Order of two Bloch levels at k = (0, 0, 3/2) in a rhombohedral lattice with space group R3̄m

A particle in the infinite continuum has H = −∇² + V, with

V = 0.2 C₁
C₁ = cos(x + z) + cos(y − z) + cos(x − y − z)

The coordinates are the phases bᵢ·r of the conventional cell's reciprocal basis, so ∇² = ∂x² + ∂x∂y + ∂y² + 0.1∂z², with energies in units of ħ²b₁²/2m. Reciprocal vectors G = (h, j, l) have integer entries with j + l − h divisible by 3, and |G|² = h² + hj + j² + 0.1l².

At Bloch vector k = (0, 0, 3/2), sector A is even under (x, y, z) → (−x + y, y, z) and (−x, −x + y, −z). Sector B is even under (−x + y, y, z), and odd under (−x, −x + y, −z). Bound their lowest levels, E_A and E_B, and Δ = E_B − E_A.

Bounds are rounded outwards (lower ones down, upper ones up). Percentages, and bounds on Δ for this V, come from the printed numbers.

Term by term, V ≥ v = −(0.2×3) = −0.6.

Sector A has symmetrized waves of kinetic energy 0.225, 1.025, 1.625, …, of which five are needed.

function | kinetic energy t | mean square
f₁ = cos(3z/2) | 0.225 | 1/2
f₂ = cos(x − z/2) + cos(y + z/2) + cos(x − y + z/2) | 1.025 | 3/2
f₃ = cos(x + 5z/2) + cos(y − 5z/2) + cos(x − y − 5z/2) | 1.625 | 3/2
f₄ = [cos(2x − y) + cos(x − 2y) + cos(x + y)] cos(3z/2) | 3.225 | 3/4
f₅ = cos(2x + z/2) + cos(2y − z/2) + cos(2x − 2y − z/2) | 4.025 | 3/2

C₁f₁ = (1/2) f₂ + (1/2) f₃
Vf₁ = 0.1 f₂ + 0.1 f₃
C₁f₂ = (3/2) f₁ + f₂ + f₄ + (1/2) f₅
Vf₂ = 0.3 f₁ + 0.2 f₂ + 0.2 f₄ + 0.1 f₅

So f₁ has energy θ = 0.225, and squared couplings (after normalization) w₂ = 0.1²×3 = 0.03 and w₃ = 0.1²×3 = 0.03. Orthogonal to f₁ and f₂, H ≥ t + v ≥ 1.625 − 0.6 = 1.025. So E = 0.161 is a lower bound if the Schur complement of H − E on f₁ and f₂ is nonnegative. Each other function lowers that by at most the product of its couplings over t + v − E, which leaves 1/2 × [[a, b], [b, c]], with
a = 0.064 − 0.03/0.864 ≥ 0.0292
c = 3.192 − 0.06/2.464 − 0.03/3.264 ≥ 3.1584
b = 0.3
As a > 0 and ac ≥ b², E_A ≥ 0.161. From above, f₁ + u f₂ has energy (0.225 + 0.6 u + 3.675 u²)/(1 + 3 u²), and u = −0.097 gives E_A ≤ 0.196.

Sector B starts at t = 0.225, 1.025, 1.625, …, of which five are needed.

function | t | mean square
g₁ = sin(3z/2) | 0.225 | 1/2
g₂ = sin(x − z/2) − sin(y + z/2) − sin(x − y + z/2) | 1.025 | 3/2
g₃ = sin(x + 5z/2) − sin(y − 5z/2) − sin(x − y − 5z/2) | 1.625 | 3/2
g₄ = [cos(2x − y) + cos(x − 2y) + cos(x + y)] sin(3z/2) | 3.225 | 3/4
g₅ = sin(2x + z/2) − sin(2y − z/2) − sin(2x − 2y − z/2) | 4.025 | 3/2

C₁g₁ = −(1/2) g₂ + (1/2) g₃
Vg₁ = −0.1 g₂ + 0.1 g₃
C₁g₂ = −(3/2) g₁ − g₂ − g₄ + (1/2) g₅
Vg₂ = −0.3 g₁ − 0.2 g₂ − 0.2 g₄ + 0.1 g₅

Here θ = 0.225, and w₂ = 0.1²×3 = 0.03 and w₃ = 0.1²×3 = 0.03. Keeping g₁ and g₂, with E = 0.145 below 1.625 − 0.6:
a = 0.08 − 0.03/0.88 ≥ 0.0459
c = 2.04 − 0.06/2.48 − 0.03/3.28 ≥ 2.0066
b = −0.3
As a > 0 and ac ≥ b², E_B ≥ 0.145. From above, g₁ + u g₂ has energy (0.225 − 0.6 u + 2.475 u²)/(1 + 3 u²), and u = 0.15 gives E_B ≤ 0.179.

So far −0.051 ≤ Δ ≤ 0.018, which leaves the order open. Now let P project on a sector's n functions of least kinetic energy, listed above or not. Ritz's upper bound ignores the rest. Schur's lower bound keeps the couplings to them, but lowers V to −0.6 among them. Aronszajn's lowers W = V + 0.6 ≥ 0 to WP(PWP)⁻¹PW, and also bounds the second level, which Temple's inequality needs.

sector | n | Ritz (upper) | Schur | Aronszajn | Temple | (upper − best lower)/splitting | time
A | 1 | 0.23 | 0.10 | 0.11 | 0.03 | 717% | 6 ms
A | 3 | 0.1758 | 0.1745 | 0.1746 | 0.1733 | 7.2% | 5 ms
A | 8 | 0.174862 | 0.174824 | 0.174825 | 0.174710 | 0.22% | 5 ms
A | 19 | 0.17482882 | 0.17482879 | 0.17482879 | 0.17482863 | 0.00018% | 5 ms
B | 1 | 0.23 | 0.10 | 0.11 | 0.03 | 717% | 4 ms
B | 3 | 0.1595 | 0.1577 | 0.1578 | 0.1538 | 10% | 4 ms
B | 8 | 0.158119 | 0.158082 | 0.158082 | 0.157886 | 0.22% | 3 ms
B | 19 | 0.15808612 | 0.15808603 | 0.15808603 | 0.15808516 | 0.00054% | 4 ms

Hence −0.01674279 ≤ Δ ≤ −0.01674267, and B is lower. Among all the levels at this k (uncertified), E_A is band 2 and E_B is band 1.

First-order perturbation theory gives Δ = 0, missing the splitting. Second order gives 0.225 − 0.03/0.8 − 0.03/1.4 ≈ 0.1661 for A, which is provably too low, by about 52% of |Δ|. For B it gives 0.225 − 0.03/0.8 − 0.03/1.4 ≈ 0.1661, which is provably too high, by about 48% of |Δ|.

With λV in place of V, second order predicts Δ ≈ 0 at every λ.

λ | certified Δ
−1 | [0.0167, 0.0168]
0.25 | [−0.000291, −0.000290]
0.5 | [−0.00228, −0.00227]
1 | [−0.0168, −0.0167]
2 | [−0.0977, −0.0976]
4 | [−0.351, −0.350]